A strict-correlation bound on the ground state of five electrons hopping on 9 sites of a simple cubic lattice

A finite lattice model has five spin-½ electrons, at most two per site. The sites are A (0,0,0), B (1,0,0), C (3,0,0), D (0,0,1), E (1,0,1), F (2,0,1), G (3,0,1), H (1,1,1), J (1,0,2). The Coulomb pair energy 120/r is rounded to w = 120, 85, 69, 60, 54, 49, 42, 40, 38 at squared distances r² = 1, 2, 3, 4, 5, 6, 8, 9, 10. A pair on one site has w = 180. An attraction −w to each of A, D and E (−180 on the site itself) gives the rounded site energies v = A −385, B −325, C −132, D −420, E −385, F −234, G −138, H −274, J −259. With n_i counting the particles on site i, the Hamiltonian is Ĥ = T + Σ v_i n_i + W, where W is the total repulsion and T hops with amplitude −t = −10 along the bonds AB, AD, BE, CG, DE, EF, EH, EJ, FG. E₀ is its lowest eigenvalue.

Bounds are rounded outwards (lower ones down, upper ones up). Gaps come from the printed numbers.

The pair energies are
    A   B   C   D   E   F   G   H   J
A 180 120  40 120  85  54  38  69  54
B     180  60  85 120  85  54  85  60
C         180  38  54  85 120  49  42
D             180 120  60  40  85  85
E                 180 120  60 120 120
F                     180 120  85  85
G                         180  54  54
H                             180  85
J                                 180

Upper bounds. Without hopping, a best configuration (list of occupied sites) is AADEG, with repulsion 180 + 120 + 85 + 38 + 120 + 85 + 38 + 120 + 40 + 60 = 886 and site energy −1713, so E₀ ≤ −827. A trial vector from diagonalizing 3024 states of least |S_z| gives E₀ ≤ −869.09, with ⟨n⟩ = A 1.33, B 0.11, C 0.45, D 1.24, E 0.91, F 0.10, G 0.47, H 0.12, J 0.27. Gaps are relative to the 42.09 that hopping gains.

Lower bounds. For any potential u, Ĥ = (T + Σ (v_i + u_i) n_i) + (W − Σ u_i n_i). The first part describes free fermions, and is at least the sum of its lowest filled levels, which are rounded down here. The second is classical, and is at least its minimum over the 882 configurations.
1. Take u = 0. The filled levels sum to −2·425.35 − 2·386.60 − 383.58 = −2007.48. The classical minimum is 605, at ACGHJ. So E₀ ≥ −1402.48 (gap 1267%).
2. Take u = −v, which leaves bare hopping. The filled levels sum to −2·24.89 − 2·14.15 − 8.99 = −87.07. The classical minimum is 886 − 1713 = −827, at AADEG (tied with ACDDE). So E₀ ≥ −914.07 (gap 107%).
3. Take the mean field of the trial occupations, Σ_{j≠i} w_ij ⟨n_j⟩ + 90⟨n_i⟩, rounded and shifted: u = (144, 192, 0, 186, 189, 123, 11, 126, 101). The filled levels sum to −2·249.53 − 2·229.18 − 199.96 = −1157.38. The classical minimum is 808 − 746 = 62, at ABDFJ. So E₀ ≥ −1095.38 (gap 538%).
4. Maximize over u, which is Kohn–Sham theory with the strictly correlated functional, and round: u = (240, 194, 0, 271, 258, 114, 11, 145, 123). The filled levels sum to −2·162.58 − 2·146.42 − 141.57 = −759.57. The classical minimum is 886 − 1020 = −134, at AADEG (tied with ABDFJ, ACDEH, ACDEJ and ADEGH). So E₀ ≥ −893.57 (gap 58%).

Before u is rounded, mixtures of the free ground states and of the classical minima share one density, A 1.22, B 0.22, C 0.38, D 1.00, E 0.78, F 0.22, G 0.40, H 0.21, J 0.57 (uncertified). The determinant of the filled levels is itself a trial state, with energy at most −829.7. The gap of 24.48 has two sources: the trial vector lies 10.84 above step 4's sum of levels and 13.64 above its classical minimum. Eight of the vector's likeliest configurations are
configuration | repulsion W | Σu | W − Σu above its minimum | probability
AADEG | 886 | 1020 | 0 | 0.116
ADDEG | 923 | 1051 | 6 | 0.096
ACDDE | 915 | 1040 | 9 | 0.086
AACDE | 882 | 1009 | 7 | 0.077
ACDEE | 896 | 1027 | 3 | 0.057
ACDEJ | 758 | 892 | 0 | 0.053
ADEEG | 908 | 1038 | 4 | 0.043
ADEGJ | 776 | 903 | 7 | 0.032

Changing the hopping, with u optimized anew and each gap relative to that hopping's gain:
t | E₀ ≥, with u = 0 | E₀ ≥, best u | E₀ ≤ | gap
2 | −1390.6 | −837.27 | −831.28 | 140%
8 | −1398.1 | −878.93 | −857.93 | 68%
10 | −1402.5 | −893.57 | −869.09 | 58%
20 | −1434.8 | −969.49 | −933.57 | 34%
80 | −1773.1 | −1445.85 | −1395.85 | 8.8%
200 | −2646.7 | −2452.01 | −2388.37 | 4.1%